Exactly solvable pieces for the spin-3/2 Heisenberg model on the pendant-spin face-centred cubic lattice, J = (1, 1)

Spins 3/2 sit on the infinite face-centred cubic lattice with one extra site hanging from every site. Its 3D cell has two sites (A, B), and A(1,0,0) is A shifted by (1,0,0) cells. Each cell's seven bonds form two symmetry classes:
class 1, J₁ = 1: A–A(1,0,0), A–A(0,1,0), A–A(0,0,1), A–A(1,−1,0), A–A(1,0,1), A–A(0,1,1) (making a connected net)
class 2, J₂ = 1: A–B (to the pendant sites, making dimers)
H = Σ J Sᵢ·Sⱼ counts each bond once, with ħ = 1. Bound the ground-state energy per site, e.

Decimal bounds are rounded outwards (lower ones down, upper ones up). Gaps and percentages come from the printed numbers.

Let cₖ be the mean of ⟨S·S⟩ over class k. The classes have 3 and 1/2 bonds per site, so e = 3c₁ + (1/2)c₂. An operator inequality on a small piece, averaged over its symmetry copies, constrains c₁ and c₂ in any state. Minimizing e under such constraints gives a lower bound. A piece's sites are numbered as listed, and a sum of spins shares its letter with its quantum number.

Single bonds allow −15/4 ≤ c₁, c₂ ≤ 9/4, so e ≥ −105/8, with the optimum c = (−15/4, −15/4).

Stars.
(a) On the three-arm star {A, B, A(1,0,0), A(−1,0,0)}, K = S₂+S₃+S₄ and T = S₁+K give S₁·K = (1/2)T(T+1) − (1/2)K(K+1) − 15/8, with minimum −33/4 at (K, T) = (9/2, 3) (next −27/4 at (7/2, 2), then −21/4 at (5/2, 1)). Its bonds 1–3, 1–4 (class 1) and 1–2 (class 2) give 2c₁ + c₂ ≥ −33/4, which the last optimum's −45/4 violates.
(b) On the 13-arm star {A, B, A(1,0,0), A(−1,0,0), A(0,1,0), A(0,−1,0), A(0,0,1), A(0,0,−1), A(1,−1,0), A(−1,1,0), A(1,0,1), A(−1,0,−1), A(0,1,1), A(0,−1,−1)}, K = S₂+…+S₁₄ and T = S₁+K give S₁·K = (1/2)T(T+1) − (1/2)K(K+1) − 15/8, with minimum −123/4 at (K, T) = (39/2, 18) (next −117/4 at (37/2, 17), then −111/4 at (35/2, 16)). Its twelve class-1 and one class-2 bonds give 12c₁ + c₂ ≥ −123/4, which the last optimum's −195/4 violates.
By (a) and (b), e = (3/10)(2c₁ + c₂) + (1/5)(12c₁ + c₂) ≥ −99/40 − 123/20 = −69/8, now at c = (−9/4, −15/4).

Simplices.
(c) On the tetrahedron {A, A(1,0,0), A(0,1,0), A(0,0,−1)}, T = S₁+S₂+S₃+S₄ gives S₁·S₂ + S₁·S₃ + S₁·S₄ + S₂·S₃ + S₂·S₄ + S₃·S₄ = (1/2)T(T+1) − 15/2, with minimum −15/2 at T = 0 (next −13/2 at 1, then −9/2 at 2). Its six bonds of class 1 give 6c₁ ≥ −15/2, which the last optimum's −27/2 violates.
By c₂ ≥ −15/4 and (c), e = (1/2)c₂ + (1/2)(6c₁) ≥ −15/8 − 15/4 = −45/8, now at c = (−5/4, −15/4).

Complete multipartite pieces.
(d) On the square pyramid {A(1,0,0), A, A(1,1,1), A(0,1,0), A(1,0,1)}, K = S₂+S₃, L = S₄+S₅ and T = S₁+K+L give S₁·K + S₁·L + K·L = (1/2)T(T+1) − (1/2)L(L+1) − (1/2)K(K+1) − 15/8, with minimum −27/2 at (K, L, T) = (3, 3, 1/2) (next −12 at (3, 3, 3/2)). Its eight bonds of class 1 give 8c₁ ≥ −27/2, which the last optimum's −10 satisfies.
They gain nothing, as c = (−5/4, −15/4) still satisfies the one inequality kept for these pieces.

Pieces with weighted inner bonds.
(e) On the 6-site piece {A, A(1,0,0), A(0,1,0), A(0,0,−1), A(1,−1,0), A(1,0,1)}, K = S₁+S₂, L = S₃+S₄, M = S₅+S₆, N = L+M and T = K+N give 4K·N + 5S₅·S₆ + 5S₃·S₄ + 5S₁·S₂ = 2T(T+1) − 2N(N+1) + (5/2)M(M+1) + (5/2)L(L+1) + (1/2)K(K+1) − 225/4, with minimum −225/4 at (K, L, M, N, T) = (0, 0, 0, 0, 0) and (3, 2, 2, 4, 1) (next −221/4 at (2, 1, 1, 2, 0)). Its eleven bonds of class 1, counted with their weights, give 47c₁ ≥ −225/4, which the last optimum's −235/4 violates.
By c₂ ≥ −15/4 and (e), e = (1/2)c₂ + (3/47)(47c₁) ≥ −15/8 − 675/188 = −2055/376, now at c = (−225/188, −15/4).

Trial states give upper bounds.
Put B down and A up, reversing with each step along the second or third axis. Then 4 of 6 and 1 of 1 bonds are antiparallel, so c = (−3/4, −9/4) and e ≤ −27/8 = −3.375.
On each antiparallel bond, with i up and j down, now apply exp(−2iθ SˣᵢSʸⱼ), and write s = sin θ, u = cos θ. These gates commute, and a partner of spin S shortens a site's mean spin by u^(2S). Summing 2S over a site's partners gives m = 27 (A) and 3 (B). With g = uᵐ⁻¹, a gated bond's ⟨S·S⟩ is multiplied by gᵢgⱼ + s(gᵢ + gⱼ), and any other's by u^(2S) for each partner that its ends don't share:
  c₁ = (3/4)u³⁰ − (3/2)u⁵² − 3su²⁶
  c₂ = −(9/4)u²⁸ − (9/4)su² − (9/4)su²⁶
At s = 0.06, c ≈ (−0.8270, −2.4025) and e ≤ −3.6822.

Each row keeps the pieces above it, except in the last column. Gaps run from the exact fractions above to the −3.6822 of the gated state, relative to its magnitude.
pieces added | inequalities kept for these pieces (the strongest for each left side) | e ≥ | gap | e ≥ from these and single bonds
single bonds | 4 | −13.1250 | 256% | −13.1250
stars | 4 | −8.6250 | 134% | −8.6250
simplices | 1 | −5.6250 | 53% | −5.6250
complete multipartite pieces | 1 | −5.6250 | 53% | −6.9375
pieces with weighted inner bonds | 8 | −5.4655 | 48% | −5.4655
The last column also rests on:
  for complete multipartite pieces, e = (1/2)c₂ + (3/8)(8c₁) ≥ −15/8 − 81/16 = −111/16
Of the inequalities kept in all rows together, nine aren't printed above, as no bound in the table needs them.

So −5.4655 ≤ e ≤ −3.6822. The gated state leaves slack 1.3475 in c₂ ≥ −15/4 and 17.3810 in (e). Multiplied by 1/2 and 3/47, that is 38% and 62% of the gap of 1.7833. With e ≤ −3.6822, the inequalities above force −1.197 ≤ c₁ ≤ −0.602; c₂ ≤ −0.183.